A local average in the hard-core lattice gas on a three-dimensional net with coordination 4 and 5

The infinite net has sites A, B and C in each cell (x,y,z). The bonds are A–B, A–B(−1,−1,0), A–C(0,0,−1), A–C(−1,−1,−1), B–C, B–C(−1,0,0), B–C(0,−1,0) and their translates, where a bare letter means cell 0. Each site holds n = 0 or 1 particles. The Boltzmann weight has a factor (1 − nᵢnⱼ) for each bond and (1/3)^nᵢ for each site. Bound ⟨nᵢ⟩ on site B, averaged over the lattice's symmetries, in any periodic Gibbs state.

Bounds are rounded outwards (lower ones down, upper ones up), and the gaps between them come from the printed numbers.

Averaging over lattice symmetries keeps a state Gibbs. In a Gibbs state any finite set of free sites has Boltzmann probabilities given its boundary (the Dobrushin–Lanford–Ruelle equations), but the boundary's distribution is unknown. So any quantity's average lies between its least and greatest conditional mean, and terms that average to zero by symmetry may be added to it first. The tables give these conditional means, with one boundary state for each distinct row of means, and in each ⟨X⟩ is the wanted average. Boundary states that break an exclusion, or leave the free sites no allowed state, cannot occur and are left out.

Let site 0 = B be free, with the boundary 1 = A, 2 = A(1,1,0), 3 = C, 4 = C(−1,0,0), 5 = C(0,−1,0). Take X = n₀ and Y = n₃. By symmetry ⟨X⟩ = ⟨Y⟩.
boundary | odds 0:1 | X | Y | X − (X − Y) | X − (1/5)(X − Y)
00000 | 3:1 | 1/4 | 0 | 0 | 1/5
00001 | 1:0 | 0 | 0 | 0 | 0
00100 | 1:0 | 0 | 1 | 1.000 | 1/5
X − (X − Y) is least at 00000 and 00001, so ⟨X⟩ ≥ 0. X − (1/5)(X − Y) is greatest at 00000 and 00100, so ⟨X⟩ ≤ 1/5.

Let sites 0 = B and 1 = C be free, with the boundary 2 = A, 3 = A(1,1,0), 4 = C(−1,0,0), 5 = C(0,−1,0), 6 = A(0,0,1), 7 = A(1,1,1), 8 = B(1,0,0), 9 = B(0,1,0). Take X = (n₀ + n₁)/2 and Y = (n₄ + n₅ + n₈ + n₉)/4. By symmetry ⟨X⟩ = ⟨Y⟩.
boundary | odds 00:01:10 | X | Y | X − (X − Y) | X − (1/8)(X − Y)
00000000 | 3:1:1 | 1/5 | 0 | 0 | 7/40
00000001 | 3:0:1 | 1/8 | 1/4 | 0.250 | 0.141
00000011 | 3:0:1 | 1/8 | 1/2 | 0.500 | 0.172
00000100 | 3:0:1 | 1/8 | 0 | 0 | 0.109
00010001 | 1:0:0 | 0 | 1/2 | 0.500 | 0.063
00010011 | 1:0:0 | 0 | 3/4 | 0.750 | 0.094
00010100 | 1:0:0 | 0 | 1/4 | 0.250 | 0.031
00110011 | 1:0:0 | 0 | 1 | 1.000 | 0.125
01000100 | 1:0:0 | 0 | 0 | 0 | 0
X − (X − Y) is least at 00000000, 00000100 and 01000100, so ⟨X⟩ ≥ 0. X − (1/8)(X − Y) is greatest at 00000000, so ⟨X⟩ ≤ 7/40.

Using every such identity gives a linear program for the boundary states' probabilities. Each row below adds one set of free sites, which replaces any that it contains. Gaps are relative to |⟨nᵢ⟩|, which is 0.131 at the last row's midpoint.
region added | unknowns | ⟨nᵢ⟩ ≥ | ⟨nᵢ⟩ ≤ | gap | time
each single site | 34 | 0.076 | 0.200 | 95% | 0.01 s
B(−1,−1,0), A | 72 | 0.103 | 0.187 | 64% | 0.01 s
A, B | 144 | 0.107 | 0.168 | 47% | 0.04 s
B, C | 232 | 0.107 | 0.149 | 32% | 0.06 s
A, B, A(1,1,0) | 280 | 0.107 | 0.149 | 32% | 0.04 s
C(−1,−1,−1), B(−1,−1,0), A | 600 | 0.112 | 0.149 | 28% | 0.2 s
C(0,0,−1), A, B, A(1,1,0) | 424 | 0.112 | 0.149 | 28% | 0.06 s
C(1,1,−1), A, B, A(1,1,0), A(2,2,0) | 1,736 | 0.114 | 0.148 | 26% | 2 s

In row 6, the range is [0.000, 0.251] from one region and its own symmetries alone, [0.107, 0.174] with identities between single sites and [0.112, 0.149] with those between pairs. With the weight (1/3)^(nᵢ) changed to w^(nᵢ), row 6 gives [0.071, 0.081] at w = 1/8, [0.091, 0.110] at w = 1/5, [0.127, 0.185] at w = 1/2 and [0.135, 0.214] at w = 2/3.